Boundary terms in a cluster bound for the extended Hubbard model on the checkerboard lattice at n = 5/3

Spin-½ electrons move on an infinite two-dimensional lattice with sites A and B in each cell. Each cell's bonds, with the far end's cell offset in brackets, are of two types:
  α (sides): A–B, A–B(1,0), B–A(0,1), A–B(1,−1), with t = 1, V = −0.5
  β (diagonals): A–A(1,0), B–B(0,1), with t = 0.5, V = −0.25
Each site has six bonds.

  H = Σ_bonds [−t T_ij + V n_i n_j] + Σ_sites U d_i,

with T_ij = Σ_σ (c†_iσ c_jσ + h.c.), n_i = n_i↑ + n_i↓ and d_i = n_i↑ n_i↓. Here U = 3. There are n = 5/3 electrons per site, or 10/3 per cell, and e is the ground-state energy per site.

Take the cluster A01 B01 B10 A11 B11, with sites numbered 1 to 5 in that order. Sites are named by position, so B10 is site B of cell (1,0). Which equalities between the means of equivalent operators raise its lower bound on e most, starting from equal weights?

Bounds are rounded outwards (lower ones down, upper ones up), and a tiny safety margin can shift even round values. Gaps and percentages come from the printed numbers.

Averaging a ground state over the lattice's symmetries keeps its energy and gives equivalent terms equal means. All sites are equivalent. So if a cluster operator h has the same total coefficient, for each type of term, as one cell of H − μ Σ n_i, then 2e − (10/3)μ = ⟨h⟩, which is at least the lowest level λ of h over all sectors of particle number and Sᶻ. Each bound has its own best μ, and a cluster's means refer to a mixture of the lowest states of h with the right density. The cluster has the bonds α 12 13 15 34 45, β 14 35. Equal weights give
  h = −0.8(T_12 + T_13 + T_15 + T_34 + T_45) − 0.5(T_14 + T_35) + 1.2(d_1 + d_2 + d_3 + d_4 + d_5) − 0.4(n_1 n_2 + n_1 n_3 + n_1 n_5 + n_3 n_4 + n_4 n_5) − 0.25(n_1 n_4 + n_3 n_5) − μ[0.4(n_1 + n_2 + n_3 + n_4 + n_5)],
and e ≥ −2.5024 at μ ≈ 0.96. The largest sector has 100 states. Some of the means that should agree are (uncertified)
  d_1 0.662, d_2 0.167, d_3 0.854, d_4 0.930, d_5 0.854;
  T_12 1.088, T_13 0.448, T_15 0.448, T_34 0.199, T_45 0.199;
  n_1 n_2 1.602, n_1 n_3 3.016, n_1 n_5 3.016, n_3 n_4 3.568, n_4 n_5 3.568;
  n_1 n_4 3.160, n_3 n_5 3.421;
  n_1 1.643, n_2 1.055, n_3 1.853, n_4 1.930, n_5 1.853.

Upper bounds come from trial states. Uncorrelated sites, filled at random so as to minimize just the on-site terms, have energy −53/36. A Hartree–Fock state with no appreciable local spins and about equal densities on all sites gives e ≤ −2.1877. Separate strips holding 7/9 of the bonds, in matrix-product states of bond dimension 50, give e ≤ −2.1615. A gap is the distance from a lower bound to −2.1877, relative to the energy −53/36 + 2.1877 ≈ 0.7155 gained over the uncorrelated sites.

If operators F and G are equivalent in the lattice, a multiple of F − G may be added to h, and the best one forces ⟨F⟩ = ⟨G⟩. We write X_ij = Σ_σ (c†_iσ c_jσ + h.c.) n_i,−σ and Y_ij = Σ_σ (c†_iσ c_jσ + h.c.)(n_i,−σ − n_j,−σ)². For the five types of operator whose means disagree most, among simple ones on up to three orbitals, imposing just the most violated relation gives
  n_3 n_4 − n_1 n_2, with mean 1.966: e ≥ −2.3986;
  n_3 d_4 − n_1 d_2, with mean 1.531: e ≥ −2.3879;
  n_3 T_12 − n_2 T_13, with mean 1.467: e ≥ −2.3986;
  n_5 T_12 − n_2 T_15, with mean 1.467: e ≥ −2.3986;
  n_3 n_4 n_5 − n_1 n_3 n_5, with mean 1.059: e ≥ −2.4816.
Each step below makes such trials and keeps the best, reoptimizing all coefficients. An arrow is a translation, and ~ another symmetry.
step | F | G | their sites | ⟨F⟩, ⟨G⟩ before | both after | lower bound | its rise as a share of the starting gap
1 | n_3 d_4 | n_1 d_2 | B10 A11 ~ A01 B01 | 1.715, 0.184 | 0.930 | −2.3879 | 36%
2 | n_5 T_12 | n_2 T_15 | B11 A01 B01 ~ B01 A01 B11 | 1.219, 0.805 | 1.084 | −2.3713 | 5.3%
3 | n_3 d_1 | n_5 d_4 | B10 A01 ~ B11 A11 | 1.262, 0.995 | 1.123 | −2.3638 | 2.4%
4 | X_43 | X_54 | A11 B10 ~ B11 A11 | 0.584, 0.518 | 0.553 | −2.3621 | 0.5%
5 | n_2 d_1 | n_1 d_5 | B01 A01 ~ A01 B11 | 1.126, 1.075 | 1.097 | −2.3604 | 0.5%
6 | Y_15 | Y_34 | A01 B11 ~ B10 A11 | 0.182, 0.148 | 0.169 | −2.3595 | 0.3%
7 | X_34 | X_12 | B10 A11 ~ A01 B01 | 0.564, 0.541 | 0.552 | −2.3591 | 0.1%
8 | X_45 | X_12 | A11 B11 → A01 B01 | 0.566, 0.552 | 0.560 | −2.3588 | 0.1%
9 | d_3 T_14 | d_4 T_35 | B10 A01 A11 ~ A11 B10 B11 | −0.485, −0.491 | −0.488 | −2.3588 | 0%
10 | n_3 n_5 | n_1 n_4 | B10 B11 ~ A01 A11 | 2.765, 2.757 | 2.761 | −2.3587 | 0.03%

Steps 1, 2, 3, 4, 5, 6, 7, 8 and 9 bring in operators that h did not contain. Rounded to three decimals, the final certificate, at μ = 1.076, adds to h
  0.215(n_3 d_4 − n_1 d_2) + 0.27(n_5 T_12 − n_2 T_15) + 0.109(n_3 d_1 − n_5 d_4) + 0.076(X_43 − X_54) + 0.18(n_2 d_1 − n_1 d_5) + 0.101(Y_15 − Y_34) + 0.11(X_34 − X_12) + 0.03(X_45 − X_12) + 0.083(d_3 T_14 − d_4 T_35) + 0.046(n_3 n_5 − n_1 n_4).
With 0, 1, 2, … electrons the lowest levels are about 0.00, −2.61, −5.22, −6.36, −7.24, −7.66, −7.96, −8.08, −8.304, −8.304, −8.304. The proved minimum gives e ≥ [−8.3041 + 1.076 × 10/3]/2 ≥ −2.3588. Keeping more decimals of the minimum gives −2.3587.

Optimizing the weights of H's terms imposes 18 relations and gives −2.3585. Whole families, with S_i the spin at i, P_ij = c†_i↑ c†_i↓ c_j↓ c_j↑ + h.c., S_ij = ½ c†_i σ c_j + h.c. (σ being the Pauli matrices) and R_kij = c†_k↑ c†_k↓ (c_i↓ c_j↑ + c_j↓ c_i↑) + h.c., add to that:
family | more relations | lower bound | share of that gap closed
+ the families on up to two orbitals together | 48 | −2.3584 | 0.1%
+ the families on up to three orbitals together | 123 | −2.3584 | 0.1%
The families X_ij, n_k T_ij, S_k·S_ij, R_kij, d_k T_ij, Y_ij, S_i·S_j, n_k S_i·S_j, d_k S_i·S_j, P_ij, n_i d_j, d_i d_j and n_k n_i n_j, with 123 relations in all, gain next to nothing alone and have no row. The last row took <0.1 s from a warm start, and the ten chosen relations reach 99.8% of its gain over their starting point.

The gap 0.1707 of the best bound splits among the terms of H by the difference of their uncertified means:
term | coefficient per site | mean in the bound | in the best trial state | part of the gap
d_i | 3 | 0.6794 | 0.6944 | 0.045
T_ij on α bonds | −2 | 0.6417 | 0.5038 | 0.276
n_i n_j on α bonds | −1 | 2.7339 | 2.7461 | −0.012
T_ij on β bonds | −0.5 | −0.6222 | −0.3463 | −0.138
n_i n_j on β bonds | −0.25 | 2.7611 | 2.7628 | −0.0004

Result: −2.3584 ≤ e ≤ −2.1877, a gap of 24%. The lower bound comes from adding the families on up to two orbitals together, by a separate certificate that is not shown.